Building Bazley's bound for ¹A′, ³A′ and ³A″ in Be₂H⁷⁺ (isosceles triangle with apex angle 120°, R = 0.8 bohr)

Two electrons move in the continuum around fixed nuclei: Be(1) and H are each a distance R from Be(2), at an angle of 120°, where R = 0.8. In atomic units Ĥ = h₁ + h₂ + 1/r₁₂, with h = −∇²/2 − 4/r_Be(1) − 4/r_Be(2) − 1/r_H. Energies omit the nuclear repulsion, 4/0.8 + 16/0.8 + 4/1.3856 ≈ 27.887. The point group is Cs, with Be(1) at (0.49, 0, 0), Be(2) at (−0.30, −0.12, 0) and H at (−0.80, 0.50, 0). In each of the sectors ¹A′ (totally symmetric), ³A′ and ³A″ (transforming like z), the levels are E₀ ≤ E₁ ≤ …, with each multiplet counted once. Which configurations carry the lower bound on E₀?

Bounds are rounded outwards (lower ones down, upper ones up). Gaps and percentages come from the printed numbers.

The states of h below −3.36 are counted by the eigenvalues above 1 of its Birman–Schwinger kernel. Expanding that in 1518 Sturmians, with a bound on the rest, shows that eigenvalue number 14 is at most 0.955, so there are only 13: 9×a′ + 4×a″. Gaussian orbitals |i⟩ approximate those, and 5×a′ + 2×a″ more, marked °, allow for correlation. Bounds on their residuals prove h ≥ Σ eᵢ|i⟩⟨i| − 3.36(1 − P), where P projects on all 20. These are the main ones used below, with their radius about the centre of charge, their mean inverse distance from each kind of centre (which shows where they sit) and their e:

orbital | √⟨r²⟩ | ⟨1/r_Be(1)⟩ | ⟨1/r_Be(2)⟩ | ⟨1/r_H⟩ | e
1a′ | 0.508 | 2.44 | 2.95 | 1.03 | −15.131
2a′ | 0.618 | 3.04 | 2.56 | 0.98 | −12.227
3a′ | 0.902 | 1.17 | 1.38 | 1.32 | −7.167
1a″ | 0.897 | 1.25 | 1.33 | 0.87 | −6.904
4a′ | 1.2 | 0.96 | 1.27 | 1.11 | −5.942
5a′ | 1.1 | 1.28 | 1.12 | 0.98 | −5.166
6a′ | 1.3 | 1.17 | 1.02 | 0.87 | −4.840
7a′ | 1.4 | 0.98 | 0.96 | 0.73 | −4.516
2a″ | 1.3 | 0.99 | 0.96 | 0.81 | −4.458
4a″ | 1.9 | 0.68 | 0.71 | 0.56 | −3.502
10a′° | 1.2 | 1.23 | 2.00 | 1.04 | −2.773
11a′° | 1.0 | 2.85 | 2.20 | 0.86 | −2.082
5a″° | 1.2 | 1.67 | 1.43 | 0.81 | −1.622
13a′° | 1.2 | 2.17 | 1.88 | 0.79 | −1.463
6a″° | 1.4 | 1.29 | 1.60 | 0.80 | −0.887

Without repulsion a configuration has its bare energy, the sum of its e. A state with an electron outside P is only known to lie above −15.131 − 3.36 = −18.491, a ceiling on every bound from these orbitals. Bazley's projection restores part of the repulsion: by Cauchy–Schwarz, 1/r₁₂ is at least the operator that is (Q r₁₂ Q)⁻¹ on a set Q of configurations and 0 elsewhere, so that replacement lowers every level. A bound is set either by an eigenvalue of the matrix inside Q or by something left outside. Q starts from the lowest configuration. Each later step adds the lowest one outside if that holds the bound down, and otherwise the one that gains most at that step. The first few give a certificate: with their bare energies D on a diagonal and a rounded matrix M ≥ Q r₁₂ Q, completing squares in D + M⁻¹ − x leaves as many negative ones as there are eigenvalues below x. That is done with the exact M⁻¹ and shown rounded, without terms under 0.0005, and rounding M and x can leave it a little below the table's row for the same configurations. The conclusions use each table's last row, and not these short certificates.

¹A′ has 14·15/2 (a′⊗a′) + 6·7/2 (a″⊗a″) = 126 configurations. From above, 256 correlated Gaussians give −28.3258, which leaves 1.9362 to recover from bare (1a′)².

added to Q | its bare energy | bound set by | E₀ ≥ | recovered
(1a′)² | −15.131 − 15.131 = −30.262 | Q's matrix | −28.714 | 80.0%
(2a′)² | −12.227 − 12.227 = −24.454 | Q's matrix | −28.619 | 84.9%
1a′ 4a′ | −15.131 − 5.942 = −21.073 | Q's matrix | −28.584 | 86.7%
1a′ 10a′° | −15.131 − 2.773 = −17.904 | Q's matrix | −28.544 | 88.7%
2a′ 13a′° | −12.227 − 1.463 = −13.690 | Q's matrix | −28.538 | 89.0%
2a′ 7a′ | −12.227 − 4.516 = −16.743 | Q's matrix | −28.532 | 89.4%
(1a″)² | −6.904 − 6.904 = −13.808 | Q's matrix | −28.528 | 89.6%
all 126 |  | Q's matrix | −28.440 | 94.1%

For the first three, with x = −28.587:

rows of M | rows of M⁻¹, to four decimals | diagonal of D + M⁻¹ − x
0.647  −0.193  −0.146 | 1.7117  0.4187  0.1824 | 0.0367
−0.193  0.755  0.078 | 0.4187  1.4359  −0.0427 | 5.5689
−0.146  0.078  1.191 | 0.1824  −0.0427  0.8648 | 8.3788

The quadratic form is about 8.379(v₃ + 0.022v₁ − 0.005v₂)² + 5.569(v₂ + 0.075v₁)² + 0.0011v₁². Outside Q nothing is below 1a′ 2a′ at −27.358, so E₀ ≥ −28.587, against the table's −28.584.

³A′ has 14·13/2 (a′⊗a′) + 6·5/2 (a″⊗a″) = 106 configurations. From above, 256 correlated Gaussians give −26.1343, which leaves 1.2237 to recover from bare 1a′ 2a′.

added to Q | its bare energy | bound set by | E₀ ≥ | recovered
1a′ 2a′ | −15.131 − 12.227 = −27.358 | Q's matrix | −26.258 | 89.9%
2a′ 4a′ | −12.227 − 5.942 = −18.169 | Q's matrix | −26.239 | 91.4%
2a′ 10a′° | −12.227 − 2.773 = −15.000 | Q's matrix | −26.220 | 93.0%
2a′ 6a′ | −12.227 − 4.840 = −17.067 | Q's matrix | −26.212 | 93.7%
2a′ 5a′ | −12.227 − 5.166 = −17.393 | Q's matrix | −26.208 | 94.0%
2a′ 11a′° | −12.227 − 2.082 = −14.309 | Q's matrix | −26.201 | 94.5%
1a′ 6a′ | −15.131 − 4.840 = −19.971 | Q's matrix | −26.197 | 94.9%
all 106 |  | Q's matrix | −26.160 | 97.9%

For the first three, with x = −26.222:

rows of M | rows of M⁻¹, to four decimals | diagonal of D + M⁻¹ − x
0.910  −0.149  −0.103 | 1.1416  0.1645  0.1396 | 0.0056
−0.149  1.299  −0.312 | 0.1645  0.8443  0.2317 | 8.8973
−0.103  −0.312  1.210 | 0.1396  0.2317  0.8981 | 12.1201

The quadratic form is about 12.120(v₃ + 0.012v₁ + 0.019v₂)² + 8.893(v₂ + 0.018v₁)² + 0.0011v₁². Outside Q nothing is below 1a′ 3a′ at −22.298, so E₀ ≥ −26.222, against the table's −26.220.

³A″ has 14·6 (a′⊗a″) = 84 configurations. From above, 256 correlated Gaussians give −20.9028, which leaves 1.1322 to recover from bare 1a′ 1a″.

added to Q | its bare energy | bound set by | E₀ ≥ | recovered
1a′ 1a″ | −15.131 − 6.904 = −22.035 | Q's matrix | −21.039 | 88.0%
1a′ 4a″ | −15.131 − 3.502 = −18.633 | Q's matrix | −21.017 | 89.9%
1a′ 6a″° | −15.131 − 0.887 = −16.018 | Q's matrix | −20.995 | 91.9%
2a′ 2a″ | −12.227 − 4.458 = −16.685 | Q's matrix | −20.984 | 92.8%
1a″ 4a′ | −6.904 − 5.942 = −12.846 | Q's matrix | −20.974 | 93.7%
2a′ 5a″° | −12.227 − 1.622 = −13.849 | Q's matrix | −20.965 | 94.5%
1a″ 10a′° | −6.904 − 2.773 = −9.677 | Q's matrix | −20.959 | 95.0%
all 84 |  | Q's matrix | −20.934 | 97.2%

For the first three, with x = −20.997:

rows of M | rows of M⁻¹, to four decimals | diagonal of D + M⁻¹ − x
1.005  −0.226  −0.116 | 1.0523  0.1698  0.1653 | 0.0143
−0.226  1.856  −0.468 | 0.1698  0.6240  0.2557 | 2.9880
−0.116  −0.468  1.219 | 0.1653  0.2557  0.9342 | 5.9132

The quadratic form is about 5.913(v₃ + 0.028v₁ + 0.043v₂)² + 2.977(v₂ + 0.055v₁)² + 0.0008v₁². Outside Q nothing is below 1a′ 2a″ at −19.589, so E₀ ≥ −20.997, against the table's −20.995.

Taking out of the full Q every configuration with an orbital of one symmetry lowers the bounds by:

orbitals | ¹A′ | ³A′ | ³A″
a′ | 1.822 (to bare (1a′)²) | 1.198 (to bare 1a′ 2a′) | 1.101 (to bare 1a′ 1a″)
a″ | 0.022 | 0.004 | 1.101 (to bare 1a′ 1a″)

The full bounds took 16 s. In the vector that attains each (uncertified), the slack comes from the projected repulsion and from replacing h by e. Those two parts reach from the unrounded bound up to that vector's own true energy, and so need not add up to the gap to the Gaussians' upper bound. That gap is also given relative to the ionization energy (the ion's ground energy, from a separate trial function, less this level's upper bound: −15.129 + 28.325 = 13.196 for ¹A′, −15.129 + 26.134 = 11.005 for ³A′, −15.129 + 20.902 = 5.773 for ³A″).

sector | leading weights | true − projected repulsion | ⟨h₁ + h₂⟩ − bare | gap
¹A′ | (1a′)² 0.987, (2a′)² 0.0088, 1a′ 4a′ 0.0012 | 1.8591 − 1.7401 = 0.1190 | 0.0074 | 0.1142 (0.87%)
³A′ | 1a′ 2a′ 0.998, 2a′ 4a′ 0.00034 | 1.2053 − 1.1858 = 0.0195 | 0.0073 | 0.0257 (0.23%)
³A″ | 1a′ 1a″ 0.994, 1a′ 4a″ 0.0036, 1a′ 6a″° 0.00083 | 1.1028 − 1.0747 = 0.0281 | 0.0065 | 0.0312 (0.54%)